Boundary terms in a cluster bound for the Hubbard model with correlated hopping on the chain at n = 7/5

Spin-½ electrons move on an infinite one-dimensional lattice. The bonds are j–(j+1). Each site has two bonds.

  H = Σ_bonds [−t T_ij + κ(X_ij + X_ji)] + Σ_sites U d_i,

with T_ij = Σ_σ (c†_iσ c_jσ + h.c.), n_i = n_i↑ + n_i↓, d_i = n_i↑ n_i↓ and X_ij = Σ_σ (c†_iσ c_jσ + h.c.) n_i,−σ. Here t = 1, κ = 0.4 and U = 6. There are n = 7/5 electrons per site, and e is the ground-state energy per site.

Take 5 consecutive sites, numbered 1 to 5. Which equalities between the means of equivalent operators raise its lower bound on e most, starting from equal weights?

Bounds are rounded outwards (lower ones down, upper ones up). Gaps and percentages come from the printed numbers.

Averaging a ground state over the lattice's symmetries keeps its energy and gives equivalent terms equal means. So if a cluster operator h has the same total coefficient, for each type of term, as one cell of H − μ Σ n_i, then e − 1.4μ = ⟨h⟩, which is at least the lowest level λ of h over all sectors of particle number and Sᶻ. Each bound has its own best μ, and a cluster's means refer to a mixture of the lowest states of h with the right density. The cluster has the bonds 12 23 34 45. Equal weights give
  h = −0.25(T_12 + T_23 + T_34 + T_45) + 1.2(d_1 + d_2 + d_3 + d_4 + d_5) + 0.1(X_12 + X_21 + X_23 + X_32 + X_34 + X_43 + X_45 + X_54) − μ[0.2(n_1 + n_2 + n_3 + n_4 + n_5)],
and e ≥ 2.1739 at μ ≈ 6.22. The largest sector has 100 states. Some of the means that should agree are (uncertified)
  d_1 0.522, d_2 0.339, d_3 0.352;
  T_12 0.933, T_23 0.881;
  X_12 0.854, X_21 0.762, X_23 0.660, X_32 0.681;
  n_1 1.518, n_2 1.317, n_3 1.330.

Upper bounds come from trial states. Uncorrelated sites, filled at random so as to minimize just the on-site terms, have energy 2.4. A Hartree–Fock state in a quadrupled cell (local spins up to 0.29, hardly any net spin) gives e ≤ 2.2709. Matrix-product states of bond dimension 16, 40 and 100 give e ≤ 2.2055, 2.2041 and 2.2038. A gap is the distance from a lower bound to 2.2038, relative to the energy 2.4 − 2.2038 = 0.1962 gained over the uncorrelated sites.

If operators F and G are equivalent in the lattice, a multiple of F − G may be added to h, and the best one forces ⟨F⟩ = ⟨G⟩. Below, operators are averaged over the permutations generated by (1 5)(2 4). We write S_i for the spin at i, Y_ij = Σ_σ (c†_iσ c_jσ + h.c.)(n_i,−σ − n_j,−σ)² and S_ij = ½ c†_i σ c_j + h.c. (σ being the Pauli matrices). For the five types of operator whose means disagree most, among simple ones on up to three orbitals, imposing just the most violated relation gives
  n_1 n_3 − n_2 n_4, with mean 0.261: e ≥ 2.1753;
  n_1 n_2 n_3 − n_2 n_3 n_4, with mean 0.246: e ≥ 2.1760;
  n_3 d_1 − n_2 d_4, with mean 0.223: e ≥ 2.1762;
  n_1 − n_2, with mean 0.201: e ≥ 2.1776;
  X_12 − X_23, with mean 0.194: e ≥ 2.1772.
Each step below makes such trials and keeps the best, reoptimizing all coefficients.
step | F | G | ⟨F⟩, ⟨G⟩ before | both after | lower bound | its rise as a share of the starting gap
1 | n_1 | n_2 | 1.518, 1.317 | 1.410 | 2.1776 | 12%
2 | X_12 | X_23 | 0.857, 0.683 | 0.759 | 2.1805 | 10%
3 | Y_23 | Y_12 | 0.375, 0.238 | 0.308 | 2.1828 | 7.7%
4 | n_1 S_2·S_3 | n_3 S_1·S_2 | −0.245, −0.324 | −0.278 | 2.1848 | 6.7%
5 | n_1 T_23 | n_3 T_12 | 1.303, 1.250 | 1.295 | 2.1853 | 1.7%
6 | X_25 | X_14 | 0.174, 0.137 | 0.151 | 2.1874 | 7.0%
7 | n_3 S_2·S_4 | n_2 S_1·S_3 | −0.134, −0.177 | −0.167 | 2.1878 | 1.3%
8 | S_2·S_13 | S_3·S_24 | −0.252, −0.279 | −0.261 | 2.1881 | 1.0%
9 | n_1 T_34 | n_2 T_45 | 1.241, 1.217 | 1.228 | 2.1884 | 1.0%
10 | X_24 | X_31 | −0.481, −0.505 | −0.503 | 2.1887 | 1.0%
11 | n_2 T_35 | n_1 T_24 | −0.852, −0.867 | −0.851 | 2.1889 | 0.7%
12 | n_2 d_3 | n_2 d_1 | 0.509, 0.497 | 0.500 | 2.1891 | 0.7%
13 | d_2 T_34 | d_1 T_23 | 0.407, 0.396 | 0.401 | 2.1893 | 0.7%
14 | Y_24 | Y_13 | −0.157, −0.171 | −0.167 | 2.1896 | 1.0%
15 | d_3 T_12 | d_2 T_34 | 0.404, 0.400 | 0.401 | 2.1900 | 1.3%

At step 2 the largest mismatch, 0.217 between n_1 T_24 and n_2 T_35, would have gained 0.0011, against 0.0029 for the one kept. Steps 3, 4, 5, 6, 7, 8, 9, 10, 11, 12, 13, 14 and 15 bring in operators that h did not contain. Rounded to three decimals, the final certificate, at μ = 6.188, adds to h
  0.093(n_1 − n_2) + 0.15(X_12 − X_23) + 0.024(Y_23 − Y_12) + 0.051(n_1 S_2·S_3 − n_3 S_1·S_2) + 0.17(n_1 T_23 − n_3 T_12) + 0.141(X_25 − X_14) + 0.016(n_3 S_2·S_4 − n_2 S_1·S_3) + 0.038(S_2·S_13 − S_3·S_24) − 0.007(n_1 T_34 − n_2 T_45) + 0.073(X_24 − X_31) + 0.024(n_2 T_35 − n_1 T_24) + 0.019(n_2 d_3 − n_2 d_1) + 0.212(d_2 T_34 − d_1 T_23) + 0.046(Y_24 − Y_13) + 0.164(d_3 T_12 − d_2 T_34).
With 0, 1, 2, … electrons the lowest levels are about 0.00, −1.69, −3.21, −4.54, −5.57, −6.473, −6.473, −6.473, −6.473, −6.42, −6.38. The proved minimum gives e ≥ −6.4735 + 6.188 × 1.4 = 2.1897. A separate certificate, not shown, has less rounded coefficients, and its own minimum over all particle numbers gives 2.1900.

Optimizing the weights of H's terms imposes 8 relations and gives 2.1895. Whole families, with P_ij = c†_i↑ c†_i↓ c_j↓ c_j↑ + h.c. and R_kij = c†_k↑ c†_k↓ (c_i↓ c_j↑ + c_j↓ c_i↑) + h.c., add to that:
family | more relations | lower bound | share of that gap closed
+ d_k S_i·S_j | 6 | 2.1906 | 7.7%
+ n_k S_i·S_j | 6 | 2.1906 | 7.7%
+ S_k·S_ij | 6 | 2.1906 | 7.7%
+ d_k T_ij | 6 | 2.1903 | 5.6%
+ n_k T_ij | 6 | 2.1902 | 4.9%
+ R_kij | 6 | 2.1902 | 4.9%
+ X_ij | 3 | 2.1901 | 4.2%
+ n_i d_j | 6 | 2.1898 | 2.1%
+ d_i d_j | 2 | 2.1896 | 0.7%
+ n_i n_j | 2 | 2.1896 | 0.7%
+ n_k n_i n_j | 2 | 2.1896 | 0.7%
+ S_i·S_j | 2 | 2.1896 | 0.7%
+ Y_ij | 2 | 2.1896 | 0.7%
+ the families on up to two orbitals together | 20 | 2.1908 | 9.1%
+ the families on up to three orbitals together | 58 | 2.1912 | 12%
The first eight families' largest mismatches at the optimized weights are d_1 S_3·S_4 −0.077 against d_2 S_4·S_5 −0.088; n_2 S_1·S_3 −0.152 against n_3 S_2·S_4 −0.162; S_2·S_35 −0.058 against S_1·S_24 −0.081; d_1 T_24 −0.240 against d_2 T_35 −0.271; n_1 T_24 −0.828 against n_2 T_35 −0.862; R_124 0.039 against R_235 0.030; X_25 0.165 against X_14 0.147; n_3 d_1 0.535 against n_2 d_4 0.529.
The families P_ij and T_ij, with three relations in all, gain next to nothing alone and have no row. The last row took 1 s from a warm start, and the 15 chosen relations reach 93% of its gain over their starting point.

The gap 0.0126 of the best bound splits among the terms of H by the difference of their uncertified means:
term | coefficient per site | mean in the bound | in the best trial state | part of the gap
d_i | 6 | 0.41283 | 0.41236 | −0.0028
T_ij | −1 | 0.86257 | 0.81080 | 0.0518
X_ij | 0.8 | 0.72100 | 0.67556 | −0.0364

Result: 2.1912 ≤ e ≤ 2.2038, a gap of 6.4%. The lower bound comes from adding the families on up to three orbitals together, by a separate certificate that is not shown. The best mean-field energy found, 2.2709, is too high by 0.0671 to 0.0797.